A lower bound on the ³D° energy of Ti¹⁶⁺ from three moments of the distance between electrons

In Ti¹⁶⁺, N = 6 electrons move around a fixed nucleus of charge Z = 22. In atomic units their nonrelativistic Hamiltonian is H = Σ h_i + Σ 1/r_ij, with h = −½∇² − Z/r and the second sum over the 15 pairs. We bound E, the lowest energy with total spin S = 1, orbital angular momentum L = 2 and odd parity, in the continuum and not just in a basis set. H conserves those and the z components of S and L, so we fix them all. States and levels of H always mean those of this sector. Working is shown rounded, but the final bounds have been verified in interval arithmetic from the exact integrals. Bounds on E are rounded outwards, and the windows between them come from the printed numbers. Some other working uses unrounded values, so its last digits may not match, and a number printed as zero may only be small.

Shells and pairs
The levels of h are −Z²/2n², which is −242 for the K shell (1s) and −60.5 for the L shell (2s and 2p). Call everything orthogonal to them external, or X. There h ≥ −Z²/18 = −26.9. The lowest occupation of the shells is K²L⁴, with a one-electron energy of −(3/2)Z² = −726. Its only ³D° term comes from the configuration 1s² 2s 2p³.

The mean of any function of r₁₂ in a pair state is a combination of the direct and exchange radial integrals F^k and G^k of its k-th Legendre component. For Z = 1 these are:
integral | r₁₂ | 1/r₁₂ | 1/r₁₂²
F⁰(1s,1s) | 35/16 | 5/8 | 2/3
F⁰(1s,2s) | 1007/162 | 17/81 | 0.09007
G⁰(1s,2s) | −896/19683 | 16/729 | 512/10935
F⁰(1s,2p) | 2549/486 | 59/243 | 0.08833
G¹(1s,2p) | −896/2187 | 112/2187 | 256/3645
F⁰(2s,2s) | 2167/256 | 77/512 | 4/105
F⁰(2s,2p) | 2001/256 | 83/512 | 17/420
G¹(2s,2p) | −837/256 | 45/512 | 3/56
F⁰(2p,2p) | 1815/256 | 93/512 | 11/210
F²(2p,2p) | −165/256 | 45/512 | 2/21

They scale as 1/Z, Z and Z². Here are the pair states at Z = 22, with the mean number of pairs that the ³D° term has in each.
pair | number | integrals | ⟨r₁₂⟩ | ⟨1/r₁₂⟩ | ⟨1/r₁₂²⟩
1s² ¹S | 1 | F⁰ | 0.09943 | 13.75 | 322.7
1s2s ¹S | 1/2 | F⁰ + G⁰ | 0.2805 | 5.100 | 66.25
1s2s ³S | 3/2 | F⁰ − G⁰ | 0.2846 | 4.134 | 20.93
1s2p ¹P° | 3/2 | F⁰ + (1/3)G¹ | 0.2322 | 5.717 | 54.08
1s2p ³P° | 9/2 | F⁰ − (1/3)G¹ | 0.2446 | 4.966 | 31.42
2s² ¹S | 0 | F⁰ | 0.3848 | 3.309 | 18.44
2s2p ¹P° | 1/2 | F⁰ + (1/3)G¹ | 0.3058 | 4.211 | 28.23
2s2p ³P° | 5/2 | F⁰ − (1/3)G¹ | 0.4048 | 2.922 | 10.95
2p² ¹S | 0 | F⁰ + (2/5)F² | 0.3105 | 4.770 | 43.79
2p² ³P | 3/2 | F⁰ − (1/5)F² | 0.3281 | 3.609 | 16.13
2p² ¹D | 3/2 | F⁰ + (1/25)F² | 0.3211 | 4.073 | 27.20
The pairs 2s² ¹S and 2p² ¹S have the same symmetry. The element between them, −G¹(2s,2p)/√3, is 0.08580 for r₁₂ and −1.116 for 1/r₁₂.

The upper bound
Summed over the pairs, the repulsion is 13.75 + (1/2)·5.100 + (3/2)·4.134 + (3/2)·5.717 + (9/2)·4.966 + (1/2)·4.211 + (5/2)·2.922 + (3/2)·3.609 + (3/2)·4.073 = 74.4, so the hydrogenic state has the energy −651.6. With Z − q in place of Z in its orbitals, it has −(3/2)(Z² − q²) + 3.380(Z − q). That is least at q = 1.13, and gives E ≤ −653.5. Hydrogenic orbitals with the separate charges 21.6 for 1s, 20.5 for 2s and 19.3 for 2p, made orthogonal in order of n, give E ≤ −654.9.

A first lower bound
Bazley's inequality says that 1/r₁₂ ≥ Π(Π r₁₂ Π)⁻¹Π for any projector Π on pair states. For each pair we may choose Π according to where the other electrons are, since that commutes with everything that acts on the pair. Take Π to project on the KK, KL or LL pair states, whichever makes the number of K electrons 2. The resulting Hamiltonian conserves the occupation of the shells. With two K electrons, each pair within the K and L shells keeps a repulsion of 1/⟨r₁₂⟩. The exception is 2s² ¹S with 2p² ¹S, whose 2 × 2 matrix has to be inverted. That gives them 2.770 and 3.432, with −0.7652 between them. All other pairs keep nothing.

In K²L⁴ the repulsion kept is 10.06 + (1/2)·3.565 + (3/2)·3.513 + (3/2)·4.307 + (9/2)·4.088 + (1/2)·3.271 + (5/2)·2.470 + (3/2)·3.048 + (3/2)·3.114 = 59.0, which gives an energy of −667.0. In K²L³X, the K and L electrons must have spin 1/2 or 3/2. Of such terms, 1s² 2s² 2p with 1s² 2p³ ²P° keeps the least repulsion, 10.06 + 3.565 + 3·3.513 + (1/2)·4.307 + (3/2)·4.088 + 2.770 + (1/2)·3.271 + (3/2)·2.470 = 40.6 in 1s² 2s² 2p, likewise 44.4 in 1s² 2p³, and −0.6 between them. The lower eigenvalue of that matrix is 40.5. In the same way, each other occupation that occurs in the sector has a floor under its energy.
occupation | one-electron energy ≥ | lowest term | repulsion kept | floor
K²L³X | −692.4 | 1s² 2s² 2p with 1s² 2p³ ²P° | 40.5 | −651.9
K²L²X² | −658.8 | 1s² 2s² with 1s² 2p² ¹S | 26.8 | −632.0
KL⁵ | −544.5 | – | 0 | −544.5
KL⁴X | −510.9 | – | 0 | −510.9
KL³X² | −477.3 | – | 0 | −477.3
L⁵X | −329.4 | – | 0 | −329.4
L⁴X² | −295.8 | – | 0 | −295.8
Of the remaining occupations that symmetry doesn't rule out, K²LX³ has the lowest floor, −608.1.
Every floor is higher, so E ≥ −667.0.

Spending the spare energy
The other occupations have energy to spare, and we can trade it for more repulsion in the lowest one. Write V = 1/r₁₂, W = Π(Π r₁₂ Π)⁻¹Π and Q = 1 − Π. Bazley's inequality loses Δ = ΠVΠ − W. For any operator Y, expanding (1 − r₁₂Y)†V(1 − r₁₂Y) ≥ 0 gives V ≥ Y + Y† − Y†r₁₂Y. With Y = (1 − τ)W + τVΠ, that is V ≥ ΠVΠ − (1 − τ)²Δ + τ(QVΠ + ΠVQ). The last term takes the pair out of Π, and we remove it by completing a square with any κ > 0:
V ≥ ΠVΠ − (1 − τ)²Δ − τ²σ²/κ − κQ, where σ² = ΠV²Π − (ΠVΠ)².
The best τ is Δκ/(Δκ + σ²), which recovers τΔ. In return, a pair that is outside Π now attracts with strength κ. We use this only where the other electrons' shells are those of K²L⁴ less a pair in Π, with its own κ and τ for KK, KL and LL pairs, and keep Bazley's inequality elsewhere.

For example, 1s2p ³P° has Δ = 4.966 − 1/0.2446 = 0.878 and σ² = 31.42 − 4.966² = 6.76. For small κ a class of pairs recovers about κΔ²/σ². Summed over the pairs:
pairs | Δ | σ² | Δ²/σ²
KK | 3.69 | 134 | 0.10
KL | 7.76 | 88.4 | 0.68
LL | 3.88 | 31.8 | 0.47

Each other occupation pays for every pair whose removal leaves the same shells as removing a pair from K²L⁴. Its spare energy, the height of its floor above −667.0, has to cover both that payment and the gain in the bound.
occupation | spare energy | payment
K²L³X | 15.0 | 2κ_KL + 3κ_LL
K²L²X² | 35.0 | κ_LL
KL⁵ | 122.5 | 5κ_KK + 10κ_KL
KL⁴X | 156.1 | κ_KK + 4κ_KL
KL³X² | 189.7 | κ_KL
L⁵X | 337.6 | 5κ_KK
L⁴X² | 371.2 | κ_KK

The occupation with the least to spare for each payment is K²L³X. A unit of its spare energy buys at first 0.68/2 = 0.34 from KL pairs or 0.47/3 = 0.16 from LL pairs. It pays nothing for KK pairs, so only the other occupations limit κ_KK. We optimize the prices in several forms, to two digits, and note which occupation has the least left over.
form | κ_KK | κ_KL | κ_LL | least left over | gain
all equal | 2.5 | 2.5 | 2.5 | K²L³X | 2.5
only KK pairs | 24 | 0 | 0 | KL⁵ | 1.5
only KK and KL pairs | 12 | 5.7 | 0 | K²L³X | 3.5
only KK and LL pairs | 23 | 0 | 4.1 | K²L³X | 2.7
all free | 15 | 4.3 | 0.92 | K²L³X | 3.6

The proof
KK pairs: σ²/κ is 134/15 = 8.91, so take τ = 0.29 ≈ 3.69/(3.69 + 8.91). The loss is 0.71²·3.69 + 0.29²·8.91 = 2.61.
KL pairs: σ²/κ is 88.4/4.3 = 20.6, so take τ = 0.27 ≈ 7.76/(7.76 + 20.6). The loss is 0.73²·7.76 + 0.27²·20.6 = 5.64.
LL pairs: σ²/κ is 31.8/0.92 = 34.6, so take τ = 0.10 ≈ 3.88/(3.88 + 34.6). The loss is 0.90²·3.88 + 0.10²·34.6 = 3.49.
So K²L⁴ keeps a repulsion of 74.4 − 11.8 = 62.6, for an energy of −663.4. After paying, the lowest other floors are −651.9 − 2·4.3 − 3·0.92 = −663.3 for K²L³X, −544.5 − 5·15 − 10·4.3 = −662.5 for KL⁵ and −632.0 − 0.92 = −632.9 for K²L²X².

Result
−663.4 ≤ E ≤ −654.9. The window of 8.5 is 11% of the hydrogenic state's repulsion, where Bazley's inequality alone left 12.1.